CO₂²¹⁺ as an isosceles triangle with an apex of 150°: a two-sided bound from Temple's inequality, with the next level bounded by Sturmians

An electron moves around these fixed nuclei, with positions (x, y, z) in bohr:
  1: charge 6 at (−0.059, 0, 0)
  2: charge 8 at (0.013, 0.27, 0)
  3: charge 8 at (0.013, −0.27, 0)
E is the ground-state energy. In atomic units, without the constant repulsion between the nuclei, H = −∇²/2 + V, where V is the sum over the nuclei of −(charge)/(distance from the nucleus). Write Δ for ∇².
A variational calculation with many Gaussians gives E ≈ −78.03 (computed). It guides the search, but the proof does not rely on it. The task is to bound E from both sides, without a basis set. Proved bounds are rounded outwards at each step, and the window comes from the printed bounds.

Let E₁ be the next level among states that are even in y and z, as the lowest one is. On these states (H − E)(H − E₁) ≥ 0, as no level lies between. For a trial state with mean ⟨H⟩ < E₁ and variance σ² = ⟨H²⟩ − ⟨H⟩², that gives
  ⟨H⟩ − σ²/(E₁ − ⟨H⟩) ≤ E ≤ ⟨H⟩ (Temple's inequality).
E₁ may be replaced by a proved lower bound that is still above ⟨H⟩, but not by a variational estimate, which is too high. So first bound E₁ from below.

Let T = (k² − ∇²)/2. By the Birman–Schwinger principle, H has as many levels below −k²/2 as −kT⁻¹V has eigenvalues above k. For one nucleus of charge Z, that operator's eigenvalues are Z/n, and its eigenfunctions are the Sturmians of shell n, which are hydrogen-like orbitals that all have the exponent k. Keep the shells n ≤ N on each nucleus, and raise its other eigenvalues to Z/(N + 1). In the inner product ⟨f|T|g⟩, that gives
  −kT⁻¹V ≤ C + F,
where the number C is the sum of Z/(N + 1) over the nuclei, and F is the sum of Z(1/n − 1/(N + 1)) times the projection on each shell that is kept. F has finite rank, so its eigenvalues are those of a small matrix of the Sturmians' overlaps. These are polynomials times exponentials, such as (1 + kR) exp(−kR) for two 1s Sturmians a distance R apart. If C plus F's second largest eigenvalue on these states is at most k, then E₁ ≥ −k²/2. Each step tries one more shell on each group of nuclei, up to N = 3, and keeps the best if it gains enough. Here are the smallest such k, rounded up, as shells are added, where N is listed for the groups of nuclei {1} and {2, 3}:
  N | size of the matrix | C | k | F's two largest eigenvalues | −k²/2, rounded down
  1, 1 | 2 | 11.000 | 13.8 | 4.226, 2.794 | −96
  2, 1 | 4 | 10.000 | 13.5 | 4.693, 3.468 | −92
  1, 2 | 5 | 8.333 | 11.8 | 5.787, 3.376 | −70 (kept)
  2, 2 | 7 | 7.333 | 11.3 | 6.446, 3.948 | −64
  1, 3 | 11 | 7.000 | 11.2 | 6.778, 4.161 | −63 (kept)
  2, 3 | 13 | 6.000 | 10.6 | 7.686, 4.550 | −57 (kept)
  3, 3 | 17 | 5.500 | 10.4 | 8.232, 4.846 | −55 (kept)
At k = 10.4, the condition was verified in interval arithmetic, which proves E₁ ≥ −55.

Terms that are alike share a coefficient, and are written as sums:
  Σ is over all the nuclei
  Σ_A is over nucleus 1
  Σ_B is over nuclei 2 and 3
  Σ_K is over the pairs (1, 2) and (1, 3), 0.28 apart
  Σ_L is over the pair (2, 3), 0.54 apart
  Σ_T is over the triple (1, 2, 3)
Inside a sum, a, b and d are the electron's distances from the first, second and third nucleus. So |∇a| = 1 and Δa = 2/a, and c = ∇a·∇b is the cosine of the angle between the directions to the two nuclei. Also r² = x² + y² + z².

Now take ψ = P, with P a combination of Slater-like functions, so that Hψ = VP − ΔP/2. The variance is the mean square of Hψ/ψ − ⟨H⟩, the deviation of the local energy. The tables of regions show where that is large, but do not steer the search. Each round scans a fixed list of functions, with exponents and constants sized from the variational calculation, skipping any that are nearly combinations of those in use. Of the candidates that do not raise ⟨H⟩ too far, it keeps the one that gives the least σ². The others shown are sampled afterwards, favouring a low σ² or ⟨H⟩ but leaving out near-ties with the one kept. These rounds are only computed, and the last state is then treated rigorously.

Using the computed E, draw an exponent at random near 0.9√(−2E), and round it. Start with equal orbitals on all the nuclei, P = Σ(exp(−12a)).
Then ⟨H⟩ ≈ −72.5 and σ² ≈ 2100. Temple's correction is about 2100/18 ≈ 120.

Round 1. The variance comes from these regions:
  region | probability | share of σ² | mean deviation there
  within 0.1 of nucleus 1 | 14% | 46% | 33
  within 0.1 of nucleus 2 or 3 | 24% | 42% | 27
  in between | 60% | 12% | −18
  over 0.3 from every nucleus | 2% | under 0.5% | −17
Some of the candidates have these Laplacians:
  f = Σ_K(b exp(−12a)), Δf = Σ_K((2/b − 24b/a + 144b − 24c) exp(−12a)).
  f = Σ_A(exp(−12a)/(0.2 + a)), Δf = Σ_A((−24/(a(0.2 + a)) + 144/(0.2 + a) − 2/(a(0.2 + a)²) + 24/(0.2 + a)² + 2/(0.2 + a)³) exp(−12a)).
  f = Σ_A(a² exp(−12a)), Δf = Σ_A((6 − 72a + 144a²) exp(−12a)).
  f = Σ_B(exp(−12a)/(0.2 + a)), Δf = Σ_B((−24/(a(0.2 + a)) + 144/(0.2 + a) − 2/(a(0.2 + a)²) + 24/(0.2 + a)² + 2/(0.2 + a)³) exp(−12a)).
  f = Σ_K((a + b) exp(−6a − 6b)), Δf = Σ_K((2/a + 2/b − 48 − 12a/b − 12b/a + 72a + 72b − 24c + 72ac + 72bc) exp(−6a − 6b)).
  f = Σ_L((a + b) exp(−6a − 6b)), Δf = Σ_L((2/a + 2/b − 48 − 12a/b − 12b/a + 72a + 72b − 24c + 72ac + 72bc) exp(−6a − 6b)).
With the coefficients that minimize σ² for each of the 85 candidates, the results include:
  function | its coefficient | ⟨H⟩ | σ²
  Σ_K(b exp(−12a)) | −0.52 | −71.11 | 2040
  Σ_A(exp(−12a)/(0.2 + a)) | −0.10 | −72.39 | 1380
  Σ_A(a² exp(−12a)) | 74 | −74.52 | 368
  Σ_B(exp(−12a)/(0.2 + a)) | −0.071 | −73.71 | 1650
  Σ_T((a + b + d) exp(−4a − 4b − 4d)) | 18 | −77.42 | 46.0
  Σ_K((a + b) exp(−6a − 6b)) | 10 | −77.50 | 54.4
  Σ_L((a + b) exp(−6a − 6b)) | 34 | −77.11 | 63.6
Keep Σ_T((a + b + d) exp(−4a − 4b − 4d)). Rounded, P = Σ(exp(−12a)) + 18 Σ_T((a + b + d) exp(−4a − 4b − 4d)).
Then ⟨H⟩ ≈ −77.4 and σ² ≈ 46. Temple's correction is about 46/22 ≈ 2.1.

Round 2. The variance comes from these regions:
  region | probability | share of σ² | mean deviation there
  within 0.1 of nucleus 1 | 11% | 14% | −4
  within 0.1 of nucleus 2 or 3 | 10% | 24% | −8
  in between | 71% | 47% | 1
  over 0.3 from every nucleus | 8% | 15% | 9
Some of the candidates have these Laplacians:
  f = Σ_K((a − b)² exp(−6a − 6b)), Δf = Σ_K((4(a − b)/a − 12(a − b)²/a − 4(a − b)/b − 12(a − b)²/b + 4(1 − c) + 72(1 + c)(a − b)²) exp(−6a − 6b)).
  f = z² exp(−12√(0.1 + r²))/(0.1 + r²), Δf = (2/(0.1 + r²) − 84z²/((0.1 + r²)√(0.1 + r²)) − 14z²/(0.1 + r²)² + 144r²z²/(0.1 + r²)² + 60r²z²/((0.1 + r²)²√(0.1 + r²)) + 8r²z²/(0.1 + r²)³) exp(−12√(0.1 + r²)).
  f = Σ_K(ab exp(−10a − 10b)), Δf = Σ_K((2a/b + 2b/a − 20a(2 + c) − 20b(2 + c) + 2c + 200ab(1 + c)) exp(−10a − 10b)).
  f = Σ_A(exp(−40a)), Δf = Σ_A((1600 − 80/a) exp(−40a)).
  f = Σ_K(exp(−6a − 6b)), Δf = Σ_K((−12/a − 12/b + 72 + 72c) exp(−6a − 6b)).
With the coefficients that minimize σ² for each of the 84 candidates, the results include:
  function | its coefficient | ⟨H⟩ | σ²
  Σ_K((a − b)² exp(−6a − 6b)) | −9.9 | −77.61 | 39.0
  z² exp(−12√(0.1 + r²))/(0.1 + r²) | −27 | −77.62 | 33.4
  Σ_K(ab exp(−10a − 10b)) | 120 | −77.94 | 17.9
  Σ_A(exp(−40a)) | −0.067 | −77.51 | 40.6
  Σ_B(exp(−12a)/(0.2 + a)) | no gain (meaning under about 1%)
  Σ_K(exp(−6a − 6b)) | 2.7 | −77.76 | 18.9
Keep Σ_K(ab exp(−10a − 10b)). Rounded, P = Σ(exp(−12a)) + 7.5 Σ_T((a + b + d) exp(−4a − 4b − 4d)) + 120 Σ_K(ab exp(−10a − 10b)).
Then ⟨H⟩ ≈ −77.94 and σ² ≈ 18. Temple's correction is about 18/23 ≈ 0.78.

Round 3. The variance comes from these regions:
  region | probability | share of σ² | mean deviation there
  within 0.1 of nucleus 1 | 12% | 14% | −1.6
  within 0.1 of nucleus 2 or 3 | 12% | 58% | −2
  in between | 71% | 26% | 0.6
  over 0.3 from every nucleus | 5% | 2% | 1.6
Some of the candidates have these Laplacians:
  f = Σ_K(exp(−20a − 20b)), Δf = Σ_K((−40/a − 40/b + 800 + 800c) exp(−20a − 20b)).
  f = Σ_K(a² exp(−12b)), Δf = Σ_K((6 − 24a²/b + 144a² − 48ac) exp(−12b)).
  f = Σ_L(exp(−12a − 6b) + exp(−6a − 12b)), Δf = Σ_L((−24/a − 12/b + 180 + 144c) exp(−12a − 6b) + (−12/a − 24/b + 180 + 144c) exp(−6a − 12b)).
  f = Σ_K(exp(−10a − 10b)), Δf = Σ_K((−20/a − 20/b + 200 + 200c) exp(−10a − 10b)).
  f = Σ_B(a² exp(−40a)), Δf = Σ_B((6 − 240a + 1600a²) exp(−40a)).
With the coefficients that minimize σ² for each of the 83 candidates, the results include:
  function | its coefficient | ⟨H⟩ | σ²
  Σ_K(exp(−6a − 6b)) | 1.4 | −77.961 | 5.59
  Σ_K(exp(−20a − 20b)) | 11 | −77.985 | 9.82
  Σ_K(a² exp(−12b)) | −1.5 | −77.897 | 11.0
  Σ_L(exp(−12a − 6b) + exp(−6a − 12b)) | 1.8 | −77.958 | 15.9
  Σ_K(exp(−10a − 10b)) | 1.8 | −77.970 | 6.04
  Σ_K(b exp(−12a)) | 0.077 | −77.937 | 17.6
  Σ_B(a² exp(−40a)) | 24 | −77.945 | 16.5
Keep Σ_K(exp(−6a − 6b)). Rounded, P = Σ(exp(−12a)) + 7 Σ_T((a + b + d) exp(−4a − 4b − 4d)) + 110 Σ_K(ab exp(−10a − 10b)) + 1.4 Σ_K(exp(−6a − 6b)).
Then ⟨H⟩ ≈ −77.96 and σ² ≈ 5.7. Temple's correction is about 5.7/23 ≈ 0.25.

Round 4. The variance comes from these regions:
  region | probability | share of σ² | mean deviation there
  within 0.1 of nucleus 1 | 13% | 10% | 1.3
  within 0.1 of nucleus 2 or 3 | 12% | 56% | −3
  in between | 71% | 33% | 0.3
  over 0.3 from every nucleus | 4% | 1% | −0.3
Some of the candidates have these Laplacians:
  f = Σ_L((a − b)² exp(−6a − 6b)), Δf = Σ_L((4(a − b)/a − 12(a − b)²/a − 4(a − b)/b − 12(a − b)²/b + 4(1 − c) + 72(1 + c)(a − b)²) exp(−6a − 6b)).
  f = Σ_K(exp(−12a − 6b)), Δf = Σ_K((−24/a − 12/b + 180 + 144c) exp(−12a − 6b)).
With the coefficients that minimize σ² for each of the 82 candidates, the results include:
  function | its coefficient | ⟨H⟩ | σ²
  Σ_K(exp(−10a − 10b)) | 0.67 | −77.964 | 5.44
  Σ_L((a − b)² exp(−6a − 6b)) | 19 | −78.011 | 2.28
  Σ_K(b exp(−12a)) | −0.27 | −77.986 | 4.05
  Σ_K(exp(−12a − 6b)) | −0.61 | −77.980 | 3.77
Keep Σ_L((a − b)² exp(−6a − 6b)). Rounded, P = Σ(exp(−12a)) + 8.7 Σ_T((a + b + d) exp(−4a − 4b − 4d)) + 100 Σ_K(ab exp(−10a − 10b)) + 1.6 Σ_K(exp(−6a − 6b)) + 20 Σ_L((a − b)² exp(−6a − 6b)).
Then ⟨H⟩ ≈ −78.012 and σ² ≈ 2.3. Temple's correction is about 2.3/23 ≈ 0.10.

Round 5. The variance comes from these regions:
  region | probability | share of σ² | mean deviation there
  within 0.1 of nucleus 1 | 11% | 17% | −1.0
  within 0.1 of nucleus 2 or 3 | 13% | 23% | −0.5
  in between | 71% | 56% | 0.2
  over 0.3 from every nucleus | 5% | 4% | 0.5
Some of the candidates have these Laplacians:
  f = y² exp(−12√(0.03 + r²))/(0.03 + r²), Δf = (2/(0.03 + r²) − 84y²/((0.03 + r²)√(0.03 + r²)) − 14y²/(0.03 + r²)² + 144r²y²/(0.03 + r²)² + 60r²y²/((0.03 + r²)²√(0.03 + r²)) + 8r²y²/(0.03 + r²)³) exp(−12√(0.03 + r²)).
  f = Σ_B(a exp(−12a)), Δf = Σ_B((2/a − 48 + 144a) exp(−12a)).
  f = Σ_K((b² − a²) exp(−20b)), Δf = Σ_K((40a²/b − 120b − 400a² + 80ac + 400b²) exp(−20b)).
  f = exp(−20√(0.1 + r²)), Δf = (400r²/(0.1 + r²) + 20r²/((0.1 + r²)√(0.1 + r²)) − 60/√(0.1 + r²)) exp(−20√(0.1 + r²)).
With the coefficients that minimize σ² for each of the 81 candidates, the results include:
  function | its coefficient | ⟨H⟩ | σ²
  y² exp(−12√(0.03 + r²))/(0.03 + r²) | −1.2 | −78.010 | 1.52
  Σ_K(exp(−10a − 10b)) | −1.2 | −78.013 | 2.04
  Σ_B(a exp(−12a)) | 0.37 | −78.018 | 1.88
  Σ_K((b² − a²) exp(−20b)) | 0.56 | −78.017 | 1.72
  exp(−20√(0.1 + r²)) | 24 | −78.011 | 2.11
Keep y² exp(−12√(0.03 + r²))/(0.03 + r²). Rounded, P = Σ(exp(−12a)) + 9 Σ_T((a + b + d) exp(−4a − 4b − 4d)) + 100 Σ_K(ab exp(−10a − 10b)) + 2 Σ_K(exp(−6a − 6b)) + 24 Σ_L((a − b)² exp(−6a − 6b)) − y² exp(−12√(0.03 + r²))/(0.03 + r²).
Then ⟨H⟩ ≈ −78.011 and σ² ≈ 1.6. Temple's correction is about 1.6/23 ≈ 0.070.

Round 6. The variance comes from these regions:
  region | probability | share of σ² | mean deviation there
  within 0.1 of nucleus 1 | 12% | 7% | −0.2
  within 0.1 of nucleus 2 or 3 | 13% | 17% | −0.2
  in between | 70% | 70% | within ±0.05
  over 0.3 from every nucleus | 5% | 6% | 0.5
Some of the candidates have these Laplacians:
  f = z² exp(−12√(0.03 + r²))/(0.03 + r²), Δf = (2/(0.03 + r²) − 84z²/((0.03 + r²)√(0.03 + r²)) − 14z²/(0.03 + r²)² + 144r²z²/(0.03 + r²)² + 60r²z²/((0.03 + r²)²√(0.03 + r²)) + 8r²z²/(0.03 + r²)³) exp(−12√(0.03 + r²)).
  f = Σ_B(exp(−12a)/(0.5 + a)), Δf = Σ_B((−24/(a(0.5 + a)) + 144/(0.5 + a) − 2/(a(0.5 + a)²) + 24/(0.5 + a)² + 2/(0.5 + a)³) exp(−12a)).
With the coefficients that minimize σ² for each of the 80 candidates, the results include:
  function | its coefficient | ⟨H⟩ | σ²
  Σ_B(a exp(−12a)) | 0.42 | −78.020 | 1.05
  z² exp(−12√(0.03 + r²))/(0.03 + r²) | −0.19 | −78.010 | 1.48
  Σ_K((a + b) exp(−6a − 6b)) | 1.7 | −78.015 | 1.19
  Σ_B(exp(−12a)/(0.5 + a)) | −0.032 | −78.015 | 1.31
  Σ_L((a + b) exp(−6a − 6b)) | 6.5 | −78.016 | 1.32
Keep Σ_B(a exp(−12a)). Rounded, P = Σ(exp(−12a)) + 8.6 Σ_T((a + b + d) exp(−4a − 4b − 4d)) + 100 Σ_K(ab exp(−10a − 10b)) + 1.9 Σ_K(exp(−6a − 6b)) + 25 Σ_L((a − b)² exp(−6a − 6b)) − 1.3y² exp(−12√(0.03 + r²))/(0.03 + r²) + 0.4 Σ_B(a exp(−12a)).
Then ⟨H⟩ ≈ −78.020 and σ² ≈ 1.1. Temple's correction is about 1.1/23 ≈ 0.048.
One more round still finds a gain, but only six rounds were planned, so stop here.

For the last state kept, integration with interval arithmetic on boxes, with separate bounds at the nuclei and far away, gives −78.0234 ≤ ⟨H⟩ ≤ −78.0160 and σ² ≤ 1.07. Temple's correction is at most 1.07/23.0 ≤ 0.0466, which proves −78.0700 ≤ E ≤ −78.0160, a window of 0.054.